Josephson array at offset charge 1/2 on the square–octagon lattice: moment bootstrap

On the infinite square–octagon lattice (the 4.8.8 tiling, whose squares are joined by link bonds), each site has a phase θ and an integer charge n = −i∂/∂θ. A site has 2 square bonds and 1 link bond. With ν = n − 1/2 and θ_ij = θ_i − θ_j,
H = ½ Σ ν_i² + 0.2 Σ_⟨ij⟩ ν_i ν_j − (1/8) Σ_square cos θ_ij − (1/32) Σ_link cos θ_ij.
Bound the ground-state energy per site, e.

Bounds and proved ranges are rounded outwards (lower ends down, upper ends up). Gaps come from the rounded bounds.

A first lower bound is an uncertainty relation. Let C + iS = (1/8) Σ_square exp i(θ − θ_j) + (1/32) exp i(θ − θ_link) around a site, so that C² + S² ≤ 81/1024. For A = ν − i(5/3)S, A†A ≥ 0 reads ν² ≥ (5/3)C − (25/9)S². Using 2ν_i ν_j ≥ −ν_i² − ν_j², a site's energy is at least 0.2ν² − ½C ≥ (5/9)C² − (1/6)C − 45/1024, so e ≥ −0.057. Using instead ν² ≥ 1/4 and C ≤ 9/32 gives −0.090625.

Trial states give the upper bounds 0.0501 from a mean-field product with ⟨n⟩ = 0.00 to 1.00 and |⟨exp iθ⟩| = 0.00; 0.0363 from a product of clusters of 4 sites.

The bootstrap works with the moments of a large periodic lattice's ground state, which stays a ground state when averaged over the space group, complex conjugation, the global phase and (θ, ν) → (−θ, −ν). Let 1 be a neighbour of site 0 across a square bond and 2 be a neighbour across a link bond, and average over the choices. Products are Weyl-ordered. Then
e = ½⟨ν²⟩ + 0.2⟨ν₀ν₁⟩ + 0.1⟨ν₀ν₂⟩ − (1/8)⟨cos(θ₀ − θ₁)⟩ − (1/64)⟨cos(θ₀ − θ₂)⟩.
Minimizing this under constraints that the ground state obeys gives a lower bound. For any operators O, the matrix ⟨O†O′⟩ is positive (positivity), and ⟨[H, O]⟩ = 0 (stationarity). As no O can lower the energy, the matrix G(O, O′) = ½⟨O†[H, O′] + O′†[H, O]⟩ is positive too (stability). For example,
G(ν, ν) = (1/8)⟨cos(θ₀ − θ₁)⟩ + (1/64)⟨cos(θ₀ − θ₂)⟩
G(exp(iθ), exp(iθ)) = 1/2

The first rung is positivity for the operators 1, ν₀, and ν_j and exp ±iθ_0j for the 3 neighbours j of site 0. Later rungs add stationarity and stability, which grow with the moments in use, and these groups of operators (not counting any that the first rung has):
phases (28 operators): exp iθ within four steps
far (43 operators): ν and exp iθ_ij on bonds with an end within two steps
two-step (16 operators): exp iθ_ik for two-step paths ijk that contain site 0
doubles (24 operators): exp 2iθ_ij on bonds at site 0, and exp ±i(θ_ji + θ_jk) for paths ijk that contain site 0
kicks (20 operators): exp iθ_i times 1, ν_i, ν_j or exp iθ_ij on the same bonds
currents (12 operators): ν_i exp ±iθ_ij there
integers: ⟨O†N(N − 1)O′⟩ is positive for phase factors O, as N = n₀ or n₀ + n_j is a whole number
Each dual certificate is checked in interval arithmetic. Its residual is controlled by a priori bounds from ⟨ν²⟩ ≤ 1.8, which holds because e is at most the energy of n = 0.

Each row keeps the earlier constraints. Where there was a choice, the first column shows the gap that each candidate would leave, and the best was taken. Gaps to 0.0363 are relative to the best trial state's gain over the state n = 0, which is 0.2 − 0.0363 = 0.1637.
gap if added | added | moments | largest matrix | e ≥ | gap | seconds (other candidates excluded)
– | first rung | 13 | 11 | −0.0289 | 40% | 0.01
phases 40%, far 38%, two-step 36%, doubles 33%, kicks 31%, currents 32%, integers 22%, stationarity 40%, stability 40% | integers | 57 | 11 | 0.0003 | 22% | 0.02
phases 22%, far 18%, two-step 20%, doubles 15%, kicks 15%, currents 16%, stationarity 22%, stability 22% | kicks | 72 | 20 | 0.0120 | 15% | 0.03
phases 14%, far 11%, two-step 14%, doubles 15%, currents 15%, stationarity 15%, stability 15% | far | 149 | 54 | 0.0177 | 11% | 0.09
phases 11%, two-step 11%, doubles 11%, currents 10%, stationarity 11%, stability 11% | currents | 177 | 66 | 0.0193 | 10% | 0.1
phases 10%, two-step 9.7%, doubles 9.1%, stationarity 10%, stability 10% | doubles | 331 | 90 | 0.0214 | 9.1% | 0.3
phases 8.8%, two-step 8.1%, stationarity 8.9%, stability 9.1% | two-step | 513 | 106 | 0.0230 | 8.1% | 0.5
phases 8.1%, stationarity 8.0%, stability 8.1% | stationarity | 513 | 106 | 0.0232 | 8.0% | 0.5
phases 8.0%, stability 8.0% | stability | 1110 | 106 | 0.0232 | 8.0% | 3
– | phases | 1564 | 106 | 0.0232 | 8.0% | 5
The last rung has 134 stationarity equations. Its gap is 29% without integers, 10% without far, 9.7% without currents, 8.9% without doubles, 8.6% without two-step, 8.1% without stationarity and still 8.0% without any one of stability, phases or kicks.

Some optimal moments of the first and last rungs follow. They are uncertified, and quantities at an optimum use their unrounded values. Extremizing a moment on the last rung, with the energy held below the best trial state's, proves a range for it. A dash marks a first-rung moment that isn't in e, or a range that wasn't calculated.
moment | first rung | last rung | proved range
⟨ν²⟩ | 0.056 | 0.253 | 0.249 to 0.321
⟨cos(θ₀ − θ₁)⟩ | 0.37 | 0.38 | 0.13 to 0.49
⟨cos(θ₀ − θ₂)⟩ | 0.30 | 0.19 | 0.002 to 0.45
⟨ν₀ν₁⟩ | −0.025 | −0.189 | –
⟨cos(2θ₀ − 2θ₁)⟩ | – | 0.007 | –
In all, 0.0232 ≤ e ≤ 0.0363.

With integers, kicks, far, currents and doubles added, at other Josephson couplings:
factor | e ≥ | trial state's e | ⟨ν²⟩
1/4 | 0.04825 | 0.04919 | 0.2499 to 0.2547
1/2 | 0.0424 | 0.0467 | 0.249 to 0.272
2 | −0.038 | −0.011 | 0.24 to 0.45
4 | −0.189 | −0.159 | 0.25 to 0.63